One electron on the bare nuclei of C₄H₁₀O (SMILES CCCCO)

The 15 nuclei of C₄H₁₀O are fixed by this idealized Z-matrix, in bohr and degrees:
C1
C2 C1 2.85
C3 C2 2.9 C1 112
C4 C3 2.9 C2 112 C1 180
O5 C4 2.7 C3 110 C2 180
H6 C1 2.05 C2 111 C3 60
H7 C1 2.05 C2 111 C3 −60
H8 C1 2.05 C2 110 C3 180
H9 C2 2.05 C1 109 H6 180
H10 C2 2.05 C1 109 H6 −60
H11 C3 2.05 C2 110 C1 60
H12 C3 2.05 C2 110 C1 −60
H13 C4 2.05 C3 111 C2 −60
H14 C4 2.05 C3 111 C2 60
H15 O5 1.85 C4 108 C3 −60
One nonrelativistic electron in ℝ³ has H = −½Δ − Σ Zᵢ/rᵢ in atomic units. We enclose the deepest levels of this ion, C₄H₁₀O⁴¹⁺.

Bounds are rounded outwards (lower ones down, upper ones up). Percentages come from the printed numbers.

Near a nucleus Z, the other 14 attract by Φ + U₁ + U₂ + …, where the multipole Uₗ has the angular mean square (Mₗrˡ)²/(2l+1), so M₁ is the field. Its 1s level should be near e = −Z²/2 − Φ. Distances are shown rounded, but all sums use them unrounded.
C1: Φ = 6/2.85 + 6/4.77 + 6/7.35 + 8/9.36 + 3×1/2.05 + 2×1/4.02 + 2×1/5.23 + 2×1/7.94 + 1/9.48 ≈ 7.737, so e ≈ −25.737. The fields, 0.74 from C2, 0.26 from C3, 0.24 from H6, 0.24 from H7 and 10 more, combine to M₁ = 1.11; M₂ = 0.231 and M₃ = 0.200.
C2: Φ = 6/2.85 + 6/2.9 + 6/4.81 + 8/7.17 + 2×1/4.06 + 1/4.04 + 2×1/2.05 + 2×1/4.08 + 2×1/5.29 + 1/7.58 ≈ 9.252, so e ≈ −27.252. The fields, 0.74 from C1, 0.71 from C3, 0.26 from C4, 0.24 from H9 and 10 more, combine to M₁ = 0.843; M₂ = 0.270 and M₃ = 0.223.
C3: Φ = 6/4.77 + 2×6/2.9 + 8/4.59 + 2×1/5.25 + 1/6.54 + 2×1/4.05 + 2×1/2.05 + 2×1/4.11 + 1/4.89 ≈ 9.835, so e ≈ −27.835. The fields, 0.71 from C2, 0.71 from C4, 0.38 from O5, 0.26 from C1 and 10 more, combine to M₁ = 0.676; M₂ = 0.317 and M₃ = 0.215.
C4: Φ = 6/7.35 + 6/4.81 + 6/2.9 + 8/2.7 + 2×1/7.94 + 1/8.84 + 2×1/5.22 + 2×1/4.03 + 2×1/2.05 + 1/3.71 ≈ 9.586, so e ≈ −27.586. The fields, 1.1 from O5, 0.71 from C3, 0.26 from C2, 0.24 from H13 and 10 more, combine to M₁ = 0.942; M₂ = 0.347 and M₃ = 0.270.
O5: Φ = 6/9.36 + 6/7.17 + 6/4.59 + 6/2.7 + 2×1/9.65 + 1/11.1 + 2×1/7.69 + 2×1/4.99 + 2×1/3.87 + 1/1.85 ≈ 7.023, so e ≈ −39.023. The fields, 0.82 from C4, 0.29 from H15, 0.28 from C3, 0.12 from C2 and 10 more, combine to M₁ = 1.43; M₂ = 0.348 and M₃ = 0.170.

Cutting space into disjoint balls and their exterior, with Neumann conditions, lowers every level. For a nucleus alone in a ball of radius d, the slopes of hydrogen's regular s and p solutions at Zd give floors, in units of Z²: O (d = 1.1) has its first two levels above −0.501×64 and −0.151×64; C (d = 0.9) has its first two levels above −0.504×36 and −0.183×36; H (d = 0.6) has no level under −2.557. In C3's ball the others attract by at most Σ Z/(distance − 0.9) ≈ 6/3.87 + 2×6/2 + 8/3.69 + 2×1/4.35 + 1/5.64 + 2×1/3.15 + 2×1/1.15 + 2×1/3.21 + 1/3.99, which rounds up to 13.7. The exterior's potential is harmonic, so it is lowest on some ball's surface. For each ball, here are that attraction, the floors under its first two levels, and the floor under the potential on its surface.
ball | others | first | second | surface
C1 | 10.7 | −28.9 | −17.3 | −17.4
C2 | 12.9 | −31.1 | −19.5 | −19.6
C3 | 13.7 | −31.9 | −20.3 | −20.4
C4 | 13.6 | −31.8 | −20.2 | −20.3
O5 | 10.4 | −42.5 | −20.1 | −17.7
H11 (the worst H) | 12.8 | −15.4 | – | −14.5
So at most 5 levels lie under ρ = −20.4, set by C3's surface, and the ground energy is at least −42.5, against −882 for the united atom.

With that count, Temple's lower bound lies about σ²/(−20.4 − e) under the energy of a trial function with variance σ². A plain 1s has σ² ≈ M₁²/Z² + 9M₂²/2Z⁴ + 45M₃²/Z⁶. The factor 1 + Σ Uₗ(1/(lZ²) + r/((l+1)Z)), over l ≤ L, cancels those multipoles and gains about 9M₁²/4Z⁴ + 15M₂²/2Z⁶ + 525M₃²/8Z⁸.
C1: σ² ≈ 1.11²/36 + 0.231²/288 + 0.200²/1037 ≈ 0.034, and with every remainder bounded it is at most 0.035, costing 0.035/5.34 = 0.0066. Polarizing gains 0.0021 + 8.6×10⁻⁶ + 1.6×10⁻⁶, and leaves σ² ≤ 0.00042, 0.00011, 5.7×10⁻⁵ for L = 1, 2, 3.
C2: σ² ≈ 0.843²/36 + 0.270²/288 + 0.223²/1037 ≈ 0.020, and with every remainder bounded it is at most 0.021, costing 0.021/6.85 = 0.0031. Polarizing gains 0.0012 + 1.2×10⁻⁵ + 1.9×10⁻⁶, and leaves σ² ≤ 0.00036, 8.4×10⁻⁵, 2.3×10⁻⁵ for L = 1, 2, 3.
C3: σ² ≈ 0.676²/36 + 0.317²/288 + 0.215²/1037 ≈ 0.013, and with every remainder bounded it is at most 0.014, costing 0.014/7.44 = 0.0019. Polarizing gains 0.00079 + 1.6×10⁻⁵ + 1.8×10⁻⁶, and leaves σ² ≤ 0.00043, 7.2×10⁻⁵, 1.3×10⁻⁵ for L = 1, 2, 3.
C4: σ² ≈ 0.942²/36 + 0.347²/288 + 0.270²/1037 ≈ 0.025, and with every remainder bounded it is at most 0.026, costing 0.026/7.19 = 0.0036. Polarizing gains 0.0015 + 1.9×10⁻⁵ + 2.8×10⁻⁶, and leaves σ² ≤ 0.00056, 0.00013, 3.4×10⁻⁵ for L = 1, 2, 3.
O5: σ² ≈ 1.43²/64 + 0.348²/910 + 0.170²/5825 ≈ 0.032, and with every remainder bounded it is at most 0.033, costing 0.033/18.6 = 0.0018. Polarizing gains 0.0011 + 3.5×10⁻⁶ + 1.1×10⁻⁷, and leaves σ² ≤ 0.00019, 1.7×10⁻⁵, 1.1×10⁻⁵ for L = 1, 2, 3.

Lehmann's method treats the 5 functions together: if (H−λ)(H−ρ) is negative on the span of m of them, m levels lie between λ and ρ. Terms between sites are bounded by Cauchy–Schwarz. This and Ritz's upper bounds take 0.7 s of interval arithmetic. The table has each level's enclosure without polarization, its widths before rounding as L grows, and the best enclosure.
level | near | L=0 | widths at L=1, 2, 3 | best | width/Φ
1 | O5 | [−39.0246, −39.0228] | 1×10⁻⁵, 8×10⁻⁷, 5×10⁻⁷ | [−39.0239521, −39.0239515] | 9×10⁻⁶%
2 | C3 | [−27.8369, −27.8350] | 6×10⁻⁵, 1×10⁻⁵, 3×10⁻⁶ | [−27.835860, −27.835857] | 3×10⁻⁵%
3 | C4 | [−27.5891, −27.5855] | 8×10⁻⁵, 2×10⁻⁵, 5×10⁻⁶ | [−27.587090, −27.587084] | 6×10⁻⁵%
4 | C2 | [−27.2555, −27.2524] | 5×10⁻⁵, 1×10⁻⁵, 4×10⁻⁶ | [−27.253710, −27.253705] | 5×10⁻⁵%
5 | C1 | [−25.7432, −25.7365] | 8×10⁻⁵, 2×10⁻⁵, 1×10⁻⁵ | [−25.73874, −25.73872] | 0.0003%

The C levels spread over at least 2.09, from C3 up to C1. To more digits C1's e is in [−25.7365564, −25.7365563], so level 5 lies between 0.00216 and 0.00219 below it. The balls' −42.5 was 8.9% too low.